Building a superpotential for a Coulomb, logarithmic and linear potential for charmonium, one function at a time

In the continuum in three dimensions, H = −0.625∇² + V(r), in GeV and GeV⁻¹, for two quarks of mass 1.6, with V(r) = −0.25/r + 0.2 ln r + 0.1r. Bound the lowest level E with ℓ = 2 and with ℓ = 4 by factorizing H. Errors are relative to the kinetic energy.

Bounds are rounded outwards (lower ones down, upper ones up). Errors come from the printed numbers, unless stated otherwise; those marked "under" are worst cases, rounded up.

For ℓ = 2 and any φ(r), let A = d/dr − 3/r + φ. On reduced radial functions H = 0.625A†A + L, where L = V + 0.625(φ′ + 6φ/r − φ²), so E ≥ inf L (Barta), as A†A ≥ 0. If the solution of Au = 0 has a finite norm and energy, it gives the upper bound ⟨L⟩. Maximizing inf L is a convex problem. Of 32 candidate terms, each step adds the one that does best and can be rounded and proved in interval arithmetic, with near ties going to the shorter formula. A few of the others, picked by rank, are compared with it, using unrounded and uncertified optima. The tables give each step's bounds, L at a few radii, and the time to round and prove the lower bound. Errors are measured from the middle of the node count's interval.

1. Alone, √(1 + r) leaves an error of 5.9%. Using a constant instead would make it 3.2 times as large, and using 1/(20 + r) instead would make it 4.1 times as large. With φ = 0.32√(1 + r), L = −0.25/r − 0.064 + 0.036r + 1.2√(1 + r)/r + 0.2 ln r + 0.1/√(1 + r) ≥ 1.01, tightest at r ≈ 4.1. Here u = r³ exp(−16(1 + r)^(3/2)/75).
2. Adding e^(−0.2r) removes 98% of the error. That gain would be 99.8% as large with 1/(5 + r), 76% with r/√(400 + r²) and under 1% with 1/r. With φ = 0.366√(1 + r) − 0.261e^(−0.2r), L = −0.25/r − 0.0837225 + 0.0162775r + 1.3725√(1 + r)/r + 0.2 ln r + 0.1194075√(1 + r)e^(−0.2r) + 0.114375/√(1 + r) − 0.97875e^(−0.2r)/r + 0.032625e^(−0.2r) − 0.042575625e^(−0.4r) ≥ 1.03044, tightest at r ≈ 2.0 and 4.9. Here u = r³ exp(−0.244(1 + r)^(3/2) − 1.305e^(−0.2r)).
3. Adding √(20 + r) removes 76% of the error. That gain would be 85% as large with 1/(20 + r), 61% with r e^(−0.04r²) and 14% with √r. With φ = 0.45√(1 + r) − 0.115e^(−0.2r) − 0.051613√(20 + r), φ′ = 0.225/√(1 + r) + 0.023e^(−0.2r) − 0.0258065/√(20 + r) and L ≥ 1.03083, tightest at r ≈ 2.9 and 5.9.
4. Adding a constant removes 97% of the error. That gain would be 64% as large with r/√(1 + r²). With φ = 0.592√(1 + r) + 0.0328e^(−0.2r) − 0.231953√(20 + r) + 0.499417, φ′ = 0.296/√(1 + r) − 0.00656e^(−0.2r) − 0.1159765/√(20 + r) and L ≥ 1.0309513, tightest at r ≈ 2.2 and 4.4.

A validated node count gives 1.030954835 < E < 1.030954836, with a kinetic energy near 0.355.
step | lower | error | upper | error | L(2) | L(3.1) | L(4.4) | L(5.9) | L(8) | time
1 | 1.01 | 5.9% | 1.0323 | 0.38% | 1.119 | 1.026 | 1.011 | 1.033 | 1.092 | 20 ms
2 | 1.03044 | 0.15% | 1.0309587 | 0.0011% | 1.03045 | 1.03079 | 1.03052 | 1.03095 | 1.03642 | 50 ms
3 | 1.03083 | 0.035% | 1.03095499 | 0.000044% | 1.03159 | 1.03084 | 1.03092 | 1.03083 | 1.03139 | 0.1 s
4 | 1.0309513 | 0.0010% | 1.0309548362 | under 4×10⁻⁷% | 1.0309542 | 1.0309544 | 1.0309516 | 1.0309523 | 1.0309589 | 0.2 s

Refitting without one term multiplies the final unrounded error by 340 (√(1 + r)), 8.5 (e^(−0.2r)), 56 (√(20 + r)) and 37 (a constant). At step 4 the dual optimum (uncertified), the lowest-energy distribution that these terms can't rule out, puts probabilities 0.141, 0.672 and 0.187 at r ≈ 2.26, 4.27 and 6.90. Its ⟨r⟩ ≈ 4.48 and ⟨V⟩ ≈ 0.676 compare with the true 4.48 and 0.676.

For ℓ = 4, L = V + 0.625(φ′ + 10φ/r − φ²).

1. Alone, √(2 + r) leaves an error of 5.0%. Using a constant instead would make it 2.5 times as large, and using 1/(20 + r) instead would make it 3.4 times as large. With φ = 0.29√(2 + r), L = −0.25/r − 0.105125 + 0.0474375r + 1.8125√(2 + r)/r + 0.2 ln r + 0.090625/√(2 + r) ≥ 1.382, tightest at r ≈ 6.2. Here u = r⁵ exp(−29(2 + r)^(3/2)/150).
2. Adding 1/(10 + r) removes 99.7% of the error. That gain would be 99% as large with e^(−0.1r). With φ = 0.3856√(2 + r) − 4.5982/(10 + r), L = −0.25/r − 0.1858592 + 0.0070704r + 2.41√(2 + r)/r + 0.2 ln r + 0.1205/√(2 + r) + 2.2163324√(2 + r)/(10 + r) − 28.73875/(r(10 + r)) − 10.340777025/(10 + r)² ≥ 1.403953, tightest at r ≈ 4.7 and 7.5. Here u = r⁵ (10 + r)^(4.5982) exp(−482(2 + r)^(3/2)/1875).
3. Adding √(10 + r) removes 68% of the error. That gain would be 67% as large with r e^(−0.25r²). With φ = 0.635√(2 + r) − 0.843/(10 + r) − 0.235031√(10 + r), φ′ = 0.3175/√(2 + r) + 0.843/(10 + r)² − 0.1175155/√(10 + r) and L ≥ 1.403992, tightest at r ≈ 4.7 and 7.7.

A validated node count gives 1.404010024 < E < 1.404010025, with a kinetic energy near 0.441.
step | lower | error | upper | error | L(3) | L(4.8) | L(6.3) | L(8) | L(10) | time
1 | 1.382 | 5.0% | 1.4060 | 0.45% | 1.565 | 1.404 | 1.382 | 1.404 | 1.459 | 20 ms
2 | 1.403953 | 0.013% | 1.404010086 | 0.000014% | 1.40508 | 1.403955 | 1.403974 | 1.403963 | 1.404330 | 70 ms
3 | 1.403992 | 0.0041% | 1.4040100310 | 1.5×10⁻⁶% | 1.404403 | 1.403994 | 1.404001 | 1.403993 | 1.404071 | 0.2 s

At step 3 the dual optimum (uncertified), the lowest-energy distribution that these terms can't rule out, puts probabilities 0.44 and 0.56 at r ≈ 4.7 and 7.7. Its ⟨r⟩ ≈ 6.38 and ⟨V⟩ ≈ 0.961 compare with the true 6.40 and 0.963.

These factorizations alone put the excitation energy between 0.373037 and 0.373059.